A moment hierarchy for spins 1/2 on a tube of 7 stacked squares

All 28 sites have spin s = 1/2. H = Σ J Sᵢ·Sⱼ over 52 bonds:
J = 1 on 1–2, 1–4, 1–5, 2–3, 2–6, 3–4, 3–7, 4–8, 5–6, 5–8, 5–9, 6–7, 6–10, 7–8, 7–11, 8–12, 9–10, 9–12, 9–13, 10–11, 10–14, 11–12, 11–15, 12–16, 13–14, 13–16, 13–17, 14–15, 14–18, 15–16, 15–19, 16–20, 17–18, 17–20, 17–21, 18–19, 18–22, 19–20, 19–23, 20–24, 21–22, 21–24, 21–25, 22–23, 22–26, 23–24, 23–27, 24–28, 25–26, 25–28, 26–27, 27–28
It has 2.7×10⁸ states and 16 site symmetries. Enclose its ground-state energy E₀.

Bounds are rounded outwards (lower ones down, upper ones up). Gaps and percentages come from the printed bounds.

Luttinger–Tisza. As a matrix, J + diag(μ) ⪰ 0 for μ = 3 on {1,2,3,4,25,26,27,28} and 4 on {5…24}. Then H + ½Σ μSᵢ² is a sum of squares, and E₀ ≥ −½Σ μ s(s+1) = −½(8×3×0.75 + 20×4×0.75) ≥ −39.000. With s² instead, unentangled states have ⟨H⟩ ≥ −13.000.

Or split H into solvable pieces and their symmetry images, and add up the minima. S(A) sums the spins on the sites A:
  0.5 S₅·S(1,6,8,9) ≥ −0.5×(1/2)×(2 + 1) = −0.75 [8 images]
  0.5 S₉·S(5,10,12,13) ≥ −0.5×(1/2)×(2 + 1) = −0.75 [8 images]
  0.5 S₁₃·S(9,14,16,17) ≥ −0.5×(1/2)×(2 + 1) = −0.75; likewise S₁₄·S(10,13,15,18), S₁₅·S(11,14,16,19) and S₁₆·S(12,13,15,20)
  0.5 S₁·S(2,4,5) ≥ −0.5×(1/2)×(3/2 + 1) = −0.625 [8 images]
Pairs in several pieces get their full J: 2×0.5 = 1 on 1–2, 1–5, 5–6, 5–9, 9–10, 9–13, 13–14 (and pairs equivalent by symmetry). So E₀ ≥ −8×0.75 − 8×0.75 − 4×0.75 − 8×0.625 = −20. Luttinger–Tisza's optimum would make 0.5 S₅·S(1,6,8,9) ≈ −1.50, below its minimum.

Singlets on 1–4, 2–3, 5–9, 6–10, 7–11, 8–12, 13–17, 14–18, 15–19, 16–20, 21–25, 22–26, 23–27, 24–28 give E₀ ≤ −14×0.75 = −10.5.

Matrix-product states of spin 0 keeping 10, 30 and 100 multiplets (1 s) certify E₀ ≤ −18.445, −18.461 and −18.461. From below, minimize ⟨H⟩ over moments that obey ⟨O†O⟩ ≥ 0 for O in a growing span of operators, and two commutator conditions that any ground state meets. Quadratics are Sᵢ·Sⱼ, Sᵢ×Sⱼ and the symmetric traceless tensors SᵢᵃSⱼᵇ. Gaps are relative to the best trial energy, −18.461:
  the identity and the 28 spins, which is Luttinger–Tisza with the best μ (44 moments, <0.1 s): E₀ ≥ −39.000, gap 111%
  + quadratics on the 52 bonds (349 moments, 0.1 s): E₀ ≥ −19.106, gap 3.5%
  + quadratics on 134 pairs within distance 2 (1567 moments, 2 s): E₀ ≥ −18.898, gap 2.4%
  + ⟨[H, Sᵢ·Sⱼ×Sₖ]⟩ = 0 on connected sites (1567 moments, 2 s): no gain at this precision
  + ⟨[O†, [H, O]]⟩ ≥ 0 on bonds (1567 moments, 2 s): E₀ ≥ −18.889, gap 2.3%
So −0.6747 ≤ E₀/28 ≤ −0.6593. Entanglement gains at least −13 + 18.461 = 5.461, and the enclosure's width, 0.428, is 7.8% of that.

The quadratics gain 20.102 in reaching −18.898. That bound barely changes without Sᵢ·Sⱼ, falls to −19.302 (2% of the gain lost) without Sᵢ×Sⱼ and barely changes without the tensors.

Uncertified mean ⟨Sᵢ·Sⱼ⟩ in the last relaxation (trial state in brackets), for 72 of the 378 pairs:
  distance 1: −0.417 (−0.413) on 8 pairs like 1–2, −0.363 (−0.355) on 8 pairs like 1–5, −0.360 (−0.358) on 8 pairs like 5–6, −0.332 (−0.313) on 8 pairs like 5–9, −0.368 (−0.366) on 8 pairs like 9–10, −0.339 (−0.320) on 8 pairs like 9–13, −0.365 (−0.364) on 4 pairs like 13–14
  distance 2: 0.228 (0.230) on 4 pairs like 1–3
  distance 3: −0.194 (−0.201) on 8 pairs like 1–7
  distance 4: 0.166 (0.144) on 8 pairs like 1–11
The pieces' gap of 8.3% arises as the trial state's unrounded correlations give 0.5 S₅·S(1,6,8,9) ≈ −0.69 against −0.75, 0.5 S₉·S(5,10,12,13) ≈ −0.68 against −0.75, 0.5 S₁₃·S(9,14,16,17) ≈ −0.68 against −0.75 and 0.5 S₁·S(2,4,5) ≈ −0.59 against −0.625.

With ⟨H⟩ at most the trial energy, quadratics and commutators certify that in any ground state ⟨Sᵢ·Sⱼ⟩, averaged over the 8 pairs like 5–9, is in [−0.414, −0.189], out of [−0.75, 0.25]. Likewise S(S+1) ≤ 5, so the total spin is at most 1. As no loop is frustrated, Lieb–Mattis does better, and gives exactly 0.